Three-index conditions on a few orbitals: doublet CrP at 2.4 Å, (9e, 9o)

The bond is stretched from 2.03 to 2.4 Å. H is the Coulomb Hamiltonian of 9 electrons in the 9 natural orbitals of a ²A₂ CASSCF/cc-pVDZ solution, with 15 inner orbitals (9 a₁, 3 b₁, 3 b₂) kept full. This finite model is defined by its integrals in double precision, and its lower bounds say nothing about the continuum.

Orbitals (C2v labels; main atomic weights; outer means beyond the valence shells):
1 (a₁): P 3sσ
2 (a₁): σ on Cr; Cr 3d 57%, Cr 4s 30%
3 (b₁), 4 (b₂): π; Cr 3d 54%, P 3p 45%
5 (a₂): Cr 3dδ
6 (b₁), 7 (b₂): π*; P 3p 53%, Cr 3d 46%
8 (a₁): σ*; Cr 3d 42%, Cr 4s 32%
9 (a₁): outer P dδ

The determinant Φ with occupations |222210000⟩ and unpaired spins up lies at −1383.6152 hartree. E is H's lowest doublet eigenvalue, in millihartree (mEh) from there, and −E will be called the correlation energy. On which orbitals must T1 and T2′ be imposed to mend the DQG lower bound?

Energy bounds are rounded outwards (lower ones down, upper ones up). The gaps and percentages that follow come from the printed numbers.

⟨H⟩ is linear in the one- and two-electron density matrices (the moments), so its minimum under conditions that every state obeys is a lower bound, here certified in interval arithmetic. The minimizing moments are called the optimum. With annihilators a, occupations n = a†a and their total N, ⟨B†B⟩ ≥ 0 for any linear combination B of monomials aa (D), a†a† (Q) or a†a (G). For aaa (T1) or a†aa (T2), the three-electron terms cancel in ⟨B†B + BB†⟩ ≥ 0. T2′ is ⟨B†B + CC†⟩ ≥ 0, where C is of type a†aa and B adds single annihilators to it. With S_z = S = 1/2, the sum rules are ⟨X(N↑ − 5)⟩ = ⟨X(N↓ − 4)⟩ = ⟨XS₊⟩ = 0 for X = 1 or a†a.

Full CI (2,196 ²A₂ functions) gives a state Ψ with the leading weights |222210000⟩ 0.204, |221111100⟩ 0.075, |222010200⟩ 0.071, |220212000⟩ 0.071, |221211000⟩ 0.065, |222110100⟩ 0.065 and occupations 1.989, 1.507, 1.285, 1.285, 1.000, 0.716, 0.716, 0.493, 0.011. With such a weight, Φ may lie well above the Hartree–Fock determinant, which would make relative gaps look smaller. Ψ proves E ≤ −410.14 and is numerically exact, so a lower bound's gap to that is its own slack. DQG gives E ≥ −430.3 in 1.1 s, a gap of 20.16 mEh, or 4.9% of the correlation energy.

Restricted to k orbitals, T1 and T2′ are matrices with one row for each operator, or C(2k,3) + 2k C(2k,2) + 2k rows. The DQG optimum, with (uncertified) occupations 1.981, 1.564, 1.372, 1.372, 1.009, 0.641, 0.641, 0.401, 0.018, violates them by over 10⁻⁵ on 24 of the 36 pairs, 76 of the 84 triples and 126 of the 126 quadruples of orbitals. An eigenvalue is the least value of a condition's mean square over B with coefficients of norm 1. Each line below adds the conditions on one of the most violated sets to DQG, or on all sets of a size at once, as separate matrices.
orbitals | rows | lowest eigenvalue | E ≥ | DQG gap closed
{2,5} | 32 | −0.015 | −430.3 | 0%
{5,8} | 32 | −0.011 | −430.3 | 0%
{2,5,8} | 116 | −0.038 | −429.91 | 1.9%
{2,5,6} | 116 | −0.015 | −430.3 | 0%
{2,5,7} | 116 | −0.015 | −430.3 | 0%
{2,3,6,8} | 288 | −0.042 | −429.06 | 6.2%
{2,4,7,8} | 288 | −0.042 | −429.06 | 6.2%
{2,5,6,8} | 288 | −0.039 | −429.83 | 2.3%
{2,5,7,8} | 288 | −0.039 | −429.83 | 2.3%
all pairs | 1152 | – | −429.88 | 2.1%

Now grow the best of those quadruples, 2 [σ on Cr], 3 [π], 6 [π*] and 8 [σ*], by adding each time the orbital that exposes the lowest eigenvalue. The DQG optimum violates T1 on the set. Take B₁ = a₆↑a₂↓a₂↑, B₂ = a₈↑a₃↑a₂↓ and B₃ = a₈↑a₃↓a₂↑ (braces are anticommutators).
rounded mean of | Ψ | DQG
{B₁†, B₁} = n₂↑n₂↓n₆↑ + (1−n₂↑)(1−n₂↓)(1−n₆↑) = 1 − n₂↑ − n₂↓ − n₆↑ + n₂↑n₂↓ + n₂↑n₆↑ + n₂↓n₆↑ | 0.324 | 0.356
{B₂†, B₂} = n₂↓n₃↑n₈↑ + (1−n₂↓)(1−n₃↑)(1−n₈↑) | 0.047 | 0.052
{B₃†, B₃} = n₂↑n₃↓n₈↑ + (1−n₂↑)(1−n₃↓)(1−n₈↑) | 0.100 | 0.014
{B₁†, B₂} = −[n₂↓ + (1−n₂↓)]a†₂↑a†₆↑a₈↑a₃↑ = −a†₂↑a†₆↑a₈↑a₃↑ | −0.090 | −0.135
{B₁†, B₃} = [n₂↑ + (1−n₂↑)]a†₂↓a†₆↑a₈↑a₃↓ = a†₂↓a†₆↑a₈↑a₃↓ | 0.161 | 0.081
{B₂†, B₃} = [n₈↑ + (1−n₈↑)]a†₂↓a†₃↑a₃↓a₂↑ = a†₂↓a†₃↑a₃↓a₂↑ | −0.029 | −0.015
For B = B₁ + 2B₂ − 2B₃, the last column gives ⟨B†B + BB†⟩ = 0.356 + 4×0.052 + 4×0.014 − 4×0.135 − 4×0.081 + 8×0.015 = −0.124, against 0.140 in Ψ.
The DQG optimum violates T2′ on the set. Take B₁ = a†₈↑a₆↓a₆↑, B₂ = a†₂↑a₆↓a₃↑ and B₃ = a†₂↑a₆↑a₃↓.
rounded mean of | Ψ | DQG
{B₁†, B₁} = n₆↑n₆↓(1−n₈↑) + (1−n₆↑)(1−n₆↓)n₈↑ = n₈↑ + n₆↑n₆↓ − n₆↑n₈↑ − n₆↓n₈↑ | 0.269 | 0.276
{B₂†, B₂} = (1−n₂↑)n₃↑n₆↓ + n₂↑(1−n₃↑)(1−n₆↓) | 0.058 | 0.067
{B₃†, B₃} = (1−n₂↑)n₃↓n₆↑ + n₂↑(1−n₃↓)(1−n₆↑) | 0.044 | 0.043
{B₁†, B₂} = [n₆↓ + (1−n₆↓)]a†₂↑a†₆↑a₈↑a₃↑ = a†₂↑a†₆↑a₈↑a₃↑ | 0.090 | 0.135
{B₁†, B₃} = −[n₆↑ + (1−n₆↑)]a†₂↑a†₆↓a₈↑a₃↓ = −a†₂↑a†₆↓a₈↑a₃↓ | 0.058 | 0.018
{B₂†, B₃} = [(1−n₂↑) + n₂↑]a†₃↑a†₆↓a₆↑a₃↓ = a†₃↑a†₆↓a₆↑a₃↓ | 0.047 | 0.042
For B = B₁ − 2B₂ + B₃, the last column gives ⟨B†B + BB†⟩ = 0.276 + 4×0.067 + 0.043 − 4×0.135 + 2×0.018 − 4×0.042 = −0.085, against 0.113 in Ψ. With 288 rows on {2,3,6,8} (1.6 s), E ≥ −429.06: 6.2% of the DQG gap is closed.

Adding orbital 1, 4, 5, 7 or 9 would expose an eigenvalue of −0.012, −0.0074, −0.035, −0.012 or −0.010, so 5 [Cr 3dδ] is next. The previous optimum violates T1 on the enlarged set. Take B₁ = a₅↓a₂↓a₂↑ and B₂ = a₈↓a₅↑a₂↓.
rounded mean of | Ψ | optimum
{B₁†, B₁} = n₂↑n₂↓n₅↓ + (1−n₂↑)(1−n₂↓)(1−n₅↓) = 1 − n₂↑ − n₂↓ − n₅↓ + n₂↑n₂↓ + n₂↑n₅↓ + n₂↓n₅↓ | 0.235 | 0.175
{B₂†, B₂} = n₂↓n₅↑n₈↓ + (1−n₂↓)(1−n₅↑)(1−n₈↓) | 0.099 | 0.055
{B₁†, B₂} = −[n₂↓ + (1−n₂↓)]a†₂↑a†₅↓a₈↓a₅↑ = −a†₂↑a†₅↓a₈↓a₅↑ | 0.145 | 0.115
In the last column the cross term's size exceeds the Cauchy–Schwarz limit √(0.175×0.055) = 0.098. For B = B₁ − 2B₂, ⟨B†B + BB†⟩ = 0.175 + 4×0.055 − 4×0.115 = −0.065, against 0.051 in Ψ.
The previous optimum violates T2′ on the enlarged set. Take B₁ = a†₅↓a₈↓a₈↑ and B₂ = a†₅↑a₈↑a₂↑.
rounded mean of | Ψ | optimum
{B₁†, B₁} = (1−n₅↓)n₈↑n₈↓ + n₅↓(1−n₈↑)(1−n₈↓) = n₅↓ − n₅↓n₈↑ − n₅↓n₈↓ + n₈↑n₈↓ | 0.235 | 0.167
{B₂†, B₂} = n₂↑(1−n₅↑)n₈↑ + (1−n₂↑)n₅↑(1−n₈↑) | 0.099 | 0.063
{B₁†, B₂} = −[n₈↑ + (1−n₈↑)]a†₅↑a†₈↓a₅↓a₂↑ = −a†₅↑a†₈↓a₅↓a₂↑ | 0.145 | 0.115
In the last column the cross term's size exceeds the Cauchy–Schwarz limit √(0.167×0.063) = 0.103. For B = B₁ − 2B₂, ⟨B†B + BB†⟩ = 0.167 + 4×0.063 − 4×0.115 = −0.041, against 0.051 in Ψ. With 580 rows on {2,3,5,6,8} (1.4 s), E ≥ −428.46: 9.1% of the DQG gap is closed.

Adding orbital 1, 4, 7 or 9 would expose an eigenvalue of −0.011, −0.064, −0.072 or −0.011, so 7 [π*] is next. The previous optimum violates T1 on the enlarged set. For B = a₇↓a₅↓a₅↑, {B†, B} = n₅↑n₅↓n₇↓ + (1−n₅↑)(1−n₅↓)(1−n₇↓) = 1 − n₅↑ − n₅↓ − n₇↓ + n₅↑n₅↓ + n₅↑n₇↓ + n₅↓n₇↓ has the rounded mean 0.000 in Ψ, but −0.008 in that optimum.
The previous optimum violates T2′ on the enlarged set. Take B₁ = a†₇↓a₅↑a₃↓ and B₂ = a†₂↓a₅↓a₅↑.
rounded mean of | Ψ | optimum
{B₁†, B₁} = n₃↓n₅↑(1−n₇↓) + (1−n₃↓)(1−n₅↑)n₇↓ = n₇↓ + n₃↓n₅↑ − n₃↓n₇↓ − n₅↑n₇↓ | 0.390 | 0.430
{B₂†, B₂} = (1−n₂↓)n₅↑n₅↓ + n₂↓(1−n₅↑)(1−n₅↓) | 0.000 | 0.005
{B₁†, B₂} = −[n₅↑ + (1−n₅↑)]a†₂↓a†₃↓a₇↓a₅↓ = −a†₂↓a†₃↓a₇↓a₅↓ | 0.002 | 0.083
For B = B₁ − 4B₂, the last column gives ⟨B†B + BB†⟩ = 0.430 + 16×0.005 − 8×0.083 = −0.154, against 0.374 in Ψ. With 1,024 rows on {2,3,5,6,7,8} (1.8 s), E ≥ −426.81: 17% of the DQG gap is closed.

Adding orbital 1, 4 or 9 would expose an eigenvalue of −0.013, −0.068 or −0.012, so 4 [π] is next. With 1,652 rows on {2,3,4,5,6,7,8} (2.9 s), E ≥ −421.40: 44% of the DQG gap is closed.

Adding orbital 1 or 9 would expose an eigenvalue of −0.015 or −0.015, so 1 [P 3sσ] is next. With 2,496 rows on {1,2,3,4,5,6,7,8} (6.5 s), E ≥ −418.37: 59% of the DQG gap is closed.

Orbital 9 [outer P dδ] comes last. With 3,588 rows on {1,2,3,4,5,6,7,8,9} (16 s), E ≥ −412.34: 89% of the DQG gap is closed, and 2.20 mEh (0.54% of the correlation energy) is left.

So 8 of the 9 orbitals, with 70% of the rows, bring 66% of what all 9 gain.